Beyond T2 with three-electron density matrices: SCHCHO with its S–C1–C2–O dihedral at 150°, (6e, 6o)

The model geometry is planar Cs, with these bond lengths in Å: C1–S 1.61; C1–C2 1.49; C2–O 1.20; C1–H1 1.10; C2–H2 1.11. Angles: S–C1–C2 122°, O–C2–C1 122°, H1–C1–C2 115°, H2–C2–C1 115°. Dihedral: S–C1–C2–O 180°. From there the two halves turn rigidly about C1–C2, until the dihedral S–C1–C2–O is 150°. H is the Coulomb Hamiltonian of 6 electrons in the 6 natural orbitals of a singlet CASSCF/cc-pVDZ solution, with 16 inner orbitals kept full. This finite model is defined by its integrals in double precision, and its lower bounds say nothing about the continuum.

Orbitals (main atomic weights):
1: σ(C1–C2); C1 2p 38%, C2 2p 33%
2: π(C1–C2, C2–O); O 2p 46%, C2 2p 36%
3: π(C1–S); S 3p 49%, C1 2p 31%
4: π*(C1–S); S 3p 37%, C1 2p 34%
5: π*(C1–C2, C2–O); C2 2p 47%, O 2p 22%
6: σ*(C1–C2); C1 2p 28%, C2 2p 27%, C2 2s 21%

The determinant Φ with occupations |222000⟩ lies at −549.2574 hartree. E is H's lowest singlet eigenvalue, in millihartree (mEh) from there, and −E will be called the correlation energy. How much of the gap that the two-electron conditions leave do the four three-electron conditions close, and which of them matter?

Energy bounds are rounded outwards (lower ones down, upper ones up). The gaps and percentages that follow come from the printed numbers.

⟨H⟩ is linear in the one- and two-electron density matrices (the moments), so its minimum under conditions that every state obeys is a lower bound, here certified in interval arithmetic. The minimizing moments are called the optimum. With annihilators a, occupations n = a†a and their total N, ⟨B†B⟩ ≥ 0 for any linear combination B of monomials aa (D), a†a† (Q) or a†a (G). For aaa (T1) or a†aa (T2), the three-electron terms cancel in ⟨B†B + BB†⟩ ≥ 0. The moments are spin-invariant, and obey the sum rules ⟨X(N − 6)⟩ = ⟨XS_z⟩ = 0 for X = 1 or a†a.

Full CI (175 singlet functions) gives a state Ψ with the leading weights |222000⟩ 0.896, |220200⟩ 0.037, |211110⟩ 0.022, |202020⟩ 0.0094, |202110⟩ 0.0067, |202200⟩ 0.0064. Ψ proves E ≤ −86.5423 and is numerically exact, so a lower bound's gap to that is its own slack. With two-electron moments alone:
conditions | E ≥ | gap | gap over −E | seconds
DQG | −92.56 | 6.0177 | 7.0% | 0.1
DQG+T1 | −87.576 | 1.0337 | 1.2% | 0.2
DQG+T1+T2 | −86.6654 | 0.1231 | 0.14% | 1.6

T1 and T2 each ask only that a sum of two squares be positive. With three-electron moments as further unknowns, each square can be held positive alone: ⟨B†B⟩ ≥ 0 for B of type aaa (D3) and a†a†a† (Q3), which add up to T1, and a†aa (E3) and a†a†a (F3), which add up to T2. The sum rules, now also with X = a†a†aa, tie the 20 electron triples to the 15 pairs. The unknowns grow from 372 to 3,067, and the new conditions are matrices of these sizes.
operators | size
D3, Q3, spin 1/2 | 70
D3, Q3, spin 3/2 | 20
E3, F3, spin 1/2 | 216
E3, F3, spin 3/2 | 90

Each line below adds some of them to DQG+T1+T2. An eigenvalue is the least value of a condition's mean square over B with coefficients of norm 1, and the last column has those below −10⁻⁵ of the conditions left out, at the optimum found. That optimum is uncertified. Its three-electron moments do not enter ⟨H⟩ and need not be unique, so one violated inequality can sometimes be mended at no cost, even where the whole condition cannot.
added | E ≥ | gap over −E | share of the DQG+T1+T2 gap closed | seconds | eigenvalues
D3 and Q3 | −86.6631 | 0.14% | 1.9% | 20 | E3 −0.0013, F3 −0.0014
E3 | −86.5681 | 0.030% | 79% | 24 | Q3 −0.00017, F3 −0.00026
F3 | −86.5705 | 0.033% | 77% | 25 | D3 −0.00017, E3 −0.00024
E3 and F3 | −86.5463 | 0.0046% | 97% | 28 | –
all four | −86.5460 | 0.0043% | 97% | 28 | –

With D3 and Q3, the optimum violates F3, for example on orbitals 1 [σ(C1–C2)], 3 [π(C1–S)] and 6 [σ*(C1–C2)]. Take B₁ = a†₃↑a†₆↑a₁↓ and B₂ = a†₁↑a†₃↑a₆↓.
rounded mean of | Ψ | optimum
B₁†B₁ = n₁↓(1−n₃↑)(1−n₆↑) = n₁↓ − n₁↓n₃↑ − n₁↓n₆↑ + n₁↓n₃↑n₆↑ | 0.05775 | 0.05806
B₂†B₂ = (1−n₁↑)(1−n₃↑)n₆↓ | 0.00043 | 0.00030
B₁†B₂ = (1−n₃↑)a†₁↑a†₁↓a₆↓a₆↑ | −0.00487 | −0.00484
In the last column the cross term's size exceeds the Cauchy–Schwarz limit √(0.05806×0.00030) = 0.00417. For B = B₁ + 10B₂, ⟨B†B⟩ = 0.05806 + 100×0.00030 − 20×0.00484 = −0.00874, against 0.00335 in Ψ. T2 lets this pass, because the optimum's ⟨BB†⟩ is about 92, which makes up for it. Imposing this 2×2 block alone gains next to nothing.

The optima can be compared with Ψ. In this selection, n with no arrow counts both spins, and S is an orbital's spin.
rounded mean of | Ψ | all four | DQG+T1+T2 | DQG
n₁ | 1.982 | 1.982 | 1.982 | 1.978
n₂ | 1.924 | 1.924 | 1.924 | 1.923
n₃ | 1.882 | 1.882 | 1.881 | 1.873
n₄ | 0.128 | 0.128 | 0.128 | 0.133
n₅ | 0.068 | 0.068 | 0.068 | 0.070
n₆ | 0.018 | 0.018 | 0.018 | 0.022
a†₄↑a†₄↓a₃↓a₃↑ | −0.187 | −0.187 | −0.188 | −0.203
a†₅↑a†₅↓a₂↓a₂↑ | −0.101 | −0.101 | −0.101 | −0.109
a†₆↑a†₆↓a₁↓a₁↑ | −0.082 | −0.082 | −0.082 | −0.089
S₄·S₅ | −0.024 | −0.024 | −0.024 | −0.018
S₂·S₃ | −0.018 | −0.018 | −0.018 | −0.013

So −86.5460 ≤ E ≤ −86.5423. The three-electron conditions divide the gap by about 0.1231/0.0037 = 33, for 18 times the run time.